Two protons and seven neutrons in the 0g9/2 shell with a delta force: bounds on the lowest I = 1/2, T = 5/2 level

Two protons and seven neutrons occupy one j = 9/2 orbit, a finite basis of 20 states, as in the simplest model of ⁸⁹Mo on a ⁸⁰Zr core. In MeV,
H = −2 n₀ − 0.52 n₁ − 0.48 n₂ − 0.22 n₃ − 0.25 n₄ − 0.18 n₅ − 0.15 n₆ − 0.2 n₇ − 0.08 n₈ − 0.36 n₉,
where n_J counts the pairs of angular momentum J = 0, …, 9 (isospin 1 for even J, 0 for odd). The pair energies are those of an attractive contact force whose spin-triplet strength is 0.5 times its singlet strength, scaled and rounded. Bound E, the lowest of the eight levels with total spin I = 1/2 and isospin T = 5/2.

Bounds are rounded outwards (lower ones down, upper ones up), and the certificate's collected terms down. Gaps and percentages come from the printed numbers.

⟨H⟩ depends only on the mean n_J ≥ 0, so minimizing it under any conditions that every state obeys bounds E from below. There are 9·8/2 = 36 pairs, so E ≥ 36·(−2) = −72. Written as a sum over pairs, T² fixes Y = n₀ + n₂ + n₄ + n₆ + n₈ at T(T + 1)/2 + 3·9·7/8 = 28. Likewise I² fixes X = 2 n₁ + 6 n₂ + 12 n₃ + 20 n₄ + 30 n₅ + 42 n₆ + 56 n₇ + 72 n₈ + 90 n₉ at I(I + 1) + 9·7·j(j + 1) = 3/4 + 6237/4 = 1560. These sum rules give −36.48, at n₀ = 49/3, n₈ = 35/3 and n₉ = 8.

The square of the rank-k multipole operator (k = 2, …, 9) can't be negative. Recoupled into pairs, it is G_k = 9 + 2 Σ R_k(J) n_J ≥ 0, with R_k(J) = −10(−1)^J{9/2 9/2 J; 9/2 9/2 k} (a 6j symbol). The isovector one (k ≥ 1) is G′_k = 27 + 2 (Σ_(J even) − 3 Σ_(J odd)) R_k(J) n_J ≥ 0. The SO(5) quasi-spin Casimir gives n₀ = [(9 − v)(17 − v)/4 + t(t + 1) − 35/4]/10 at seniority v and reduced isospin t. State counting allows (v, t) = (3, 1/2), (5, 5/2), (5, 3/2) and (5, 1/2), with n₀ = 13/10, 6/5, 7/10 and 2/5, so 2/5 ≤ n₀ ≤ 13/10.

Of these 19 inequalities the minimum violates ten. Each step imposes the violated one that raises the bound most. Only the closest runners-up are named, and bounds come from the unrounded minima.
1. Imposing n₀ ≤ 13/10 gives E ≥ −14.18, at n₀ = 13/10, n₂ = 82/5, n₈ = 103/10 and n₉ = 8. In its place, G₅ (which was −29) would give −20.63, G₉ (which was −24) would give −23.80 and G₃ (which was −30) would give −24.00.
2. G₉ = 9 − (92378 n₀ − 75582 n₁ + 50388 n₂ − 27132 n₃ + 11628 n₄ − 3876 n₅ + 969 n₆ − 171 n₇ + 19 n₈ − n₉)/46189 is −11.5 there. Imposing G₉ ≥ 0 gives E ≥ −12.79, at n₀ = 13/10, n₁ ≈ 3.72, n₂ ≈ 11.44, n₈ ≈ 15.26 and n₉ ≈ 4.28. In its place, G₃ (which was −10) would give −13.23, G′₁ (which was −34) would give −13.28 and G′₃ (which was −11) would give −13.48.
3. G₃ = 9 − (6006 n₀ + 4550 n₁ + 2093 n₂ − 555 n₃ − 2429 n₄ − 2709 n₅ − 1120 n₆ + 1568 n₇ + 2940 n₈ − 1764 n₉)/3003 is −19.6 there. Imposing G₃ ≥ 0 gives E ≥ −12.13, at n₀ = 13/10, n₁ ≈ 1.84, n₂ ≈ 8.39, n₆ ≈ 12.23, n₈ ≈ 6.08 and n₉ ≈ 6.16. In its place, G′₉ (which was −6.3) would give −12.45.
4. G′₁ = 27 − (198 n₀ − 570 n₁ + 174 n₂ − 450 n₃ + 118 n₄ − 234 n₅ + 30 n₆ + 78 n₇ − 90 n₈ + 486 n₉)/99 is −8.2 there. Imposing G′₁ ≥ 0 gives E ≥ −11.78, at n₀ = 13/10, n₁ ≈ 2.41, n₂ ≈ 7.09, n₆ ≈ 13.40, n₈ ≈ 6.21 and n₉ ≈ 5.59. In its place, G′₂ (which was −3.4) would give −12.12.
5. G′₂ = 27 + (66 n₀ − 174 n₁ + 43 n₂ − 69 n₃ + n₄ + 57 n₅ − 32 n₆ + 96 n₇ − 12 n₈ − 108 n₉)/33 is −7.42 there. Imposing G′₂ ≥ 0 gives E ≥ −11.76, at n₀ = 13/10, n₁ ≈ 2.414, n₂ ≈ 5.235, n₄ ≈ 8.993, n₆ ≈ 1.894, n₈ ≈ 10.578 and n₉ ≈ 5.586. In its place, G₆ (which was −6.9) would give −11.77.
6. G₈ = 9 + (4862 n₀ − 2210 n₁ − 884 n₂ + 2380 n₃ − 2108 n₄ + 1156 n₅ − 425 n₆ + 103 n₇ − 15 n₈ + n₉)/2431 is −0.69 there. Imposing G₈ ≥ 0 gives E ≥ −11.75, at n₀ = 13/10, n₁ ≈ 2.35, n₂ ≈ 5.51, n₄ ≈ 7.98, n₅ ≈ 0.101, n₆ ≈ 3.05, n₈ ≈ 10.16 and n₉ ≈ 5.55.
Now all 19 hold, and G₉ is no longer tight. For a certificate, subtract the conditions with rounded multipliers, collect terms, and give all 36 pairs the lowest coefficient:
H ≥ H − 1.3874 (13/10 − n₀) − 0.10646 G₃ − 0.049281 G′₁ − 0.013466 G′₂ − 0.015784 G₈ − 0.20698 (Y − 28) − 0.0047789 (X − 1560)
≥ 8.6525 − 0.5666 n₀ − 0.5667 n₁ − 0.5667 n₂ − 0.5084 n₃ − 0.5667 n₄ − 0.5667 n₅ − 0.5667 n₆ − 0.4131 n₇ − 0.5667 n₈ − 0.5667 n₉
≥ 8.6525 − 36·0.5667 ≥ −11.75.
Leaving out one group at a time, the linear program falls to −13.84 without seniority, to −12.96 without the odd-rank G_k, to −12.12 without the G′_k and to −11.76 without the even-rank G_k.

Trial states in this sector bound E from above. One of greatest G₂, with n_J ≈ 0.79, 0.70, 4.11, 1.09, 6.47, 1.67, 7.33, 1.30, 9.30, 3.23, gives E ≤ −9.34. The best I = 1/2, T = 5/2 vector in 356 determinants (0.1 s), with n_J ≈ 1.26, 0.63, 3.33, 0.81, 6.33, 2.36, 7.80, 1.23, 9.28, 2.97, gives E ≤ −9.85. The best vector's excess of 1.90 MeV over −11.75 comes from the certificate's terms (multiplier times value in the unrounded state), led by 0.049281·14.5 for G′₁ (38%), 0.10646·5.54 for G₃ (31%), 0.013466·16.0 for G′₂ (11%), 0.1536·1.23 for n₇ (10%) and 0.015784·4.79 for G₈ (4%).

For O of the form a†a†a† (T1) or a†a†a (T2), the three-body terms of O†O + OO† ≥ 0 cancel, which leaves 49 matrix conditions on the n_J, of size ≤ 10. Step 6 violates 25, above all T2 at rank 11/2 and isospin 1/2. That one implies 31 n₀ − 11 n₂ + 93 n₃ − 18 n₄ + 86 n₅ + 6 n₆ + 31 n₇ + 12 n₈ − 45 n₉ ≥ 0, where step 6 has −265, and this cut alone gives −11.43. With all 49, a minimum (uncertified) has n_J ≈ 1.30, 1.12, 5.45, 1.03, 5.28, 0.96, 6.15, 0.78, 9.81, 4.10.
conditions | E ≥ | gap | time
sum rules | −36.48 | 1799% | <1 ms
linear program | −11.75 | 128% | 2 ms
+ T1 | −11.36 | 102% | 20 ms
+ T2 | −10.87 | 69% | 70 ms
Gaps to the upper bound are shares of the 1.48 MeV of binding below −8.37, the mean energy of all T = 5/2 states. So −10.87 ≤ E ≤ −9.85 MeV, with the lower bound from the T2 row, whose own certificate isn't printed.

Adding ⟨H⟩ ≤ −9.85 and extremizing each n_J encloses its mean in the true lowest state.
J | linear program | + T1, T2
0 | 0.40 to 1.30 | 0.63 to 1.30
1 | 0.00 to 3.53 | 0.07 to 2.13
2 | 0.46 to 8.60 | 1.93 to 6.32
3 | 0.00 to 4.96 | 0.00 to 3.04
4 | 1.50 to 12.73 | 3.62 to 9.91
5 | 0.00 to 4.88 | 0.18 to 3.14
6 | 1.39 to 15.65 | 4.79 to 13.10
7 | 0.00 to 6.97 | 0.32 to 4.36
8 | 3.98 to 12.91 | 6.17 to 11.30
9 | 1.00 to 5.58 | 1.63 to 4.23